Glauber dynamics of the Ising ferromagnet on the ruby lattice 3.4.6.4

Every site of the ruby lattice 3.4.6.4 (each site has 2 hexagon bonds and 2 triangle bonds) has a spin + or −. A configuration's weight has a factor 5/4 per hexagon bond with equal spins and 2 per triangle bond with equal spins. At rate 1 each site is redrawn given the rest. Bound the generator's least nonzero decay rate Δ, for all large periodic systems whose sides are multiples of 6 cells.

All bounds and ranges are rounded outwards (lower limits down, upper ones up). The percentage width comes from the printed bounds.

Dobrushin's bound. A one-site difference between two coupled copies heals at rate 1. It spreads to a neighbour no faster than its influence, the total variation by which it changes that neighbour's law. So Δ ≥ 1 − Σ influence. Throughout, outside neighbours are treated as independent, even if shared or adjacent, which only adds cases. A site's law, as one neighbour (the partner) changes, with one row for each value of its odds:
other neighbours | odds +:− without the partner | P(+) if the partner is +, − | influence
hexagon bond:
hexagon +, triangle ++ | 5:1 | 25/29, 4/5 | 9/145
hexagon +, triangle +− | 5:4 | 25/41, 1/2 | 9/82
hexagon +, triangle −− | 5:16 | 25/89, 1/5 | 36/445
hexagon −, triangle ++ | 16:5 | 4/5, 64/89 | 36/445
hexagon −, triangle +− | 4:5 | 1/2, 16/41 | 9/82
hexagon −, triangle −− | 1:5 | 1/5, 4/29 | 9/145
triangle bond:
hexagon ++, triangle + | 25:8 | 25/29, 25/41 | 300/1189
hexagon ++, triangle − | 25:32 | 25/41, 25/89 | 1200/3649
hexagon +−, triangle + | 2:1 | 4/5, 1/2 | 3/10
hexagon +−, triangle − | 1:2 | 1/2, 1/5 | 3/10
hexagon −−, triangle + | 32:25 | 64/89, 16/41 | 1200/3649
hexagon −−, triangle − | 8:25 | 16/41, 4/29 | 300/1189
With the largest influences rounded up, 1 − (2·9/82 + 2·0.3289) gives Δ ≥ 0.122.

Pairs. Minus the generator is a sum H of projectors hₓ = 1 − (conditional average over site x), which commute unless adjacent, so H² ≥ H + Σ{h,h′} over bonds. Also {h,h′} ≥ −c(h + h′), with c the two sites' maximal correlation given the rest. The largest distinct values:
bond | their odds without each other | joint weights | c²
hexagon | 5:4, 5:4 | [[25,16], [16,16]] | 144²/(41·32·41·32) = 81/6724
triangle | 25:32, 25:32 | [[625,400], [400,1024]] | 480000²/(1025·1424·1025·1424) = 0.10815
So the largest c on each bond equals the largest influence, and this gains nothing on Dobrushin.

The coefficient of h may depend on the other sites, which h leaves alone. An exact check shows {h,h′} + ah + a′h′ ≥ 0 with these a, listed by the site's odds without its partner, for partner +, −:
hexagon bond: 5:1 → 0.063, 0.062; 5:4 → 0.111, 0.11; 5:16 → 0.081, 0.082; 16:5 → 0.082, 0.081; 4:5 → 0.11, 0.111; 1:5 → 0.062, 0.063
triangle bond: 25:8 → 0.336, 0.234; 25:32 → 0.343, 0.318; 32:25 → 0.318, 0.343; 2:1 → 0.327, 0.29; 8:25 → 0.234, 0.336; 1:2 → 0.29, 0.327
Over its bonds, a site's a add up, for example, to 2·0.111 + 0.234 + 0.343 = 0.799 amid hexagon ++, triangle +−; 0.062 + 0.082 + 2·0.327 = 0.798 amid hexagon +−, triangle ++; 0.11 + 0.11 + 0.29 + 0.29 = 0.8 amid hexagon +−, triangle +−; 2·0.081 + 2·0.318 = 0.798 amid hexagon ++, triangle −−; 0.082 + 0.062 + 2·0.327 = 0.798 amid hexagon +−, triangle −−; 2·0.081 + 2·0.318 = 0.798 amid hexagon −−, triangle ++; 2·0.111 + 0.343 + 0.234 = 0.799 amid hexagon −−, triangle +−. The largest possible sum is 0.8, so Δ ≥ 0.2.

Clusters. A semidefinite program shares the products in H² among the bonds and the connected sets of k sites, so that each set's Σb{h,h′} + Σah is ≥ 0 for every boundary. Then Δ ≥ 1 − Σa, summed over the sets that contain a site.
k | shapes | boundary cases | Δ ≥ (each a constant) | Δ ≥ (each a depends on the neighbours) | unknowns in the latter | seconds
2 | 2 | 42 | 0.122 | 0.203 | 24 | 0.05
3 | 3 | 259 | 0.190 | 0.233 | 100 | 0.5
4 | 7 | 1645 | 0.213 | 0.238 | 273 | 19
Without the positive products of non-neighbours, k = 4 gives 0.237.

Upper bound. Δ ≤ ⟨H²⟩/⟨H⟩ for any test function. Take Σεₓuₓ, with u = 1, −1 on +, − and ε of one sign. With dₓ = hₓuₓ, the ratio is 1 + 2Σ_bonds Re(ε*ε′)⟨dd′⟩/Σ_sites |ε|²⟨d²⟩. Each average lies between its extremes over all boundary conditions of a surrounding patch:
patch | ⟨d²⟩ | ⟨dd′⟩ hexagon | ⟨dd′⟩ triangle | Δ ≤
8 sites (0.01 s) | 0.704 to 0.73 | −0.0613 to −0.056 | −0.218 to −0.202 | 0.294
10 sites (0.02 s) | 0.711 to 0.727 | −0.0602 to −0.0568 | −0.214 to −0.207 | 0.275
14 sites (0.03 s) | 0.716 to 0.724 | −0.0593 to −0.058 | −0.213 to −0.21 | 0.260
20 sites (0.6 s) | 0.72 to 0.723 | −0.0591 to −0.0584 | −0.213 to −0.211 | 0.255
Per cell, the last is 1 + (−12·0.0584 − 12·0.211)/(6·0.723). So 0.238 ≤ Δ ≤ 0.255, a width of 6.7% of the upper bound.